Width of the first band of the optical superlattice 3 cos 2x + 5 cos 4x + 4 cos 6x

An atom on the infinite line has H = −d²/dx² + V with V = 3 cos 2x + 5 cos 4x + 4 cos 6x, of period π, in recoil units. Bound the width of band 1, counting the lowest as 1.

Bounds are rounded outwards (lower ones down, upper ones up). Percentages, and bounds on the width for this V, come from the printed numbers.

V is even, so by Floquet theory gap n lies between the levels aₙ and bₙ that grow out of cos nx and sin nx. Band 1 runs from a₀ to min(a₁, b₁), and bounding all three as below shows that these are a₀ and b₁. Subdividing the period proves V ≥ v = −6.39, against −12 from the amplitudes alone.

a₀ is the lowest level among 1, cos 2x, cos 4x, …, where
V × 1 = 3 cos 2x + 5 cos 4x + 4 cos 6x
V cos 2x = 1.5 + 2.5 cos 2x + 3.5 cos 4x + 2.5 cos 6x + 2 cos 8x
V cos 4x = 2.5 + 3.5 cos 2x + 1.5 cos 6x + 2.5 cos 8x + 2 cos 10x
V cos 6x = 2 + 2.5 cos 2x + 1.5 cos 4x + 1.5 cos 8x + 2.5 cos 10x + 2 cos 12x
Twice the mean of f(H − E)g, for f and g up to cos 6x, is the matrix

  [−2E, 3, 5, 4]
  [3, 6.5 − E, 3.5, 2.5]
  [5, 3.5, 16 − E, 1.5]
  [4, 2.5, 1.5, 36 − E]

At E = −1.131 its pivots in Gaussian elimination (exact in sign) are 2.26, 3.65, 3.39 and −0.0854. As one is negative, min–max gives a₀ < −1.131. On the omitted waves H − E ≥ q² + v − E, where q ≥ 8 is the wave number. So the Schur complement is at least the matrix minus Σ uuᵀ/(q² + v − E), with u each wave's column of couplings. For the lower bound take E = −1.146:

omitted | u | denominator
cos 8x | (0, 2, 2.5, 1.5) | 64 − 6.39 + 1.146 = 58.756
cos 10x | (0, 0, 2, 2.5) | 100 − 6.39 + 1.146 = 94.756
cos 12x | (0, 0, 0, 2) | 144 − 6.39 + 1.146 = 138.756

The entries that change are
(2, 2): 7.646 − 4/58.756 ≈ 7.5779
(2, 3): 3.5 − 5/58.756 ≈ 3.4149
(2, 4): 2.5 − 3/58.756 ≈ 2.4489
(3, 3): 17.146 − 6.25/58.756 − 4/94.756 ≈ 16.9974
(3, 4): 1.5 − 3.75/58.756 − 5/94.756 ≈ 1.3834
(4, 4): 37.146 − 2.25/58.756 − 6.25/94.756 − 4/138.756 ≈ 37.0129

The pivots become 2.29, 3.65, 3.41 and 0.114. As none is negative, a₀ ≥ −1.146.

b₁ is the lowest level among sin x, sin 3x, sin 5x, …, where
V sin x = −1.5 sin x − sin 3x + 0.5 sin 5x + 2 sin 7x
V sin 3x = −sin x − 2 sin 3x + 1.5 sin 5x + 2.5 sin 7x + 2 sin 9x
V sin 5x = 0.5 sin x + 1.5 sin 3x + 1.5 sin 7x + 2.5 sin 9x + 2 sin 11x
V sin 7x = 2 sin x + 2.5 sin 3x + 1.5 sin 5x + 1.5 sin 9x + 2.5 sin 11x + 2 sin 13x
Up to sin 7x the matrix is

  [−0.5 − E, −1, 0.5, 2]
  [−1, 7 − E, 1.5, 2.5]
  [0.5, 1.5, 25 − E, 1.5]
  [2, 2.5, 1.5, 49 − E]

At E = −0.755 its pivots are 0.255, 3.83, 21.7 and −0.226. As one is negative, b₁ < −0.755. For the lower bound take E = −0.757:

omitted | u | denominator
sin 9x | (0, 2, 2.5, 1.5) | 81 − 6.39 + 0.757 = 75.367
sin 11x | (0, 0, 2, 2.5) | 121 − 6.39 + 0.757 = 115.367
sin 13x | (0, 0, 0, 2) | 169 − 6.39 + 0.757 = 163.367

The entries that change are
(2, 2): 7.757 − 4/75.367 ≈ 7.7039
(2, 3): 1.5 − 5/75.367 ≈ 1.4337
(2, 4): 2.5 − 3/75.367 ≈ 2.4602
(3, 3): 25.757 − 6.25/75.367 − 4/115.367 ≈ 25.6394
(3, 4): 1.5 − 3.75/75.367 − 5/115.367 ≈ 1.4069
(4, 4): 49.757 − 2.25/75.367 − 6.25/115.367 − 4/163.367 ≈ 49.6485

The pivots become 0.257, 3.81, 21.7 and 0.403. As none is negative, b₁ ≥ −0.757.

So 0.374 ≤ b₁ − a₀ ≤ 0.391. With other numbers of waves in each sector:

waves | a₀ | b₁ | uncertainty/width | time
1 | [−4.0, 0.1] | [−0.90, −0.49] | 1162% | 3 ms
2 | [−1.48, −0.63] | [−0.79, −0.63] | 260% | 3 ms
3 | [−1.17, −1.02] | [−0.78, −0.64] | 75% | 3 ms
4 | [−1.146, −1.131] | [−0.75613, −0.75548] | 4.0% | 4 ms
5 | [−1.1443, −1.1421] | [−0.75612, −0.75580] | 0.65% | 3 ms
6 | [−1.144085, −1.144038] | [−0.756097, −0.756040] | 0.027% | 3 ms
7 | [−1.1440828, −1.1440749] | [−0.75609434, −0.75609426] | 0.0021% | 5 ms
8 | [−1.14408245, −1.14408206] | [−0.75609434, −0.75609426] | 0.00012% | 3 ms

The width therefore lies in [0.38798772, 0.38798819], about 39% of the free value 1 − 0.

A band's Wannier function is centred on x = 0 if its two edges have the same parity, and on π/2 otherwise (Kohn, Zak). Certified with up to 24 waves, and rounded outwards:

band | bottom | top | centre
1 | a₀ ≥ −1.15 | b₁ ≤ −0.75 | π/2
2 | a₁ ≥ 0.33 | b₂ ≤ 1.24 | π/2
3 | a₂ ≥ 5.29 | b₃ ≤ 6.88 | π/2

Changing one amplitude:

amplitude of cos 6x | width of band 1
−4 | [0.230, 0.231]
0 | [0.309, 0.310]
2 | [0.349, 0.350]
4 | [0.387, 0.388]
8 | [0.452, 0.453]
12 | [0.493, 0.494]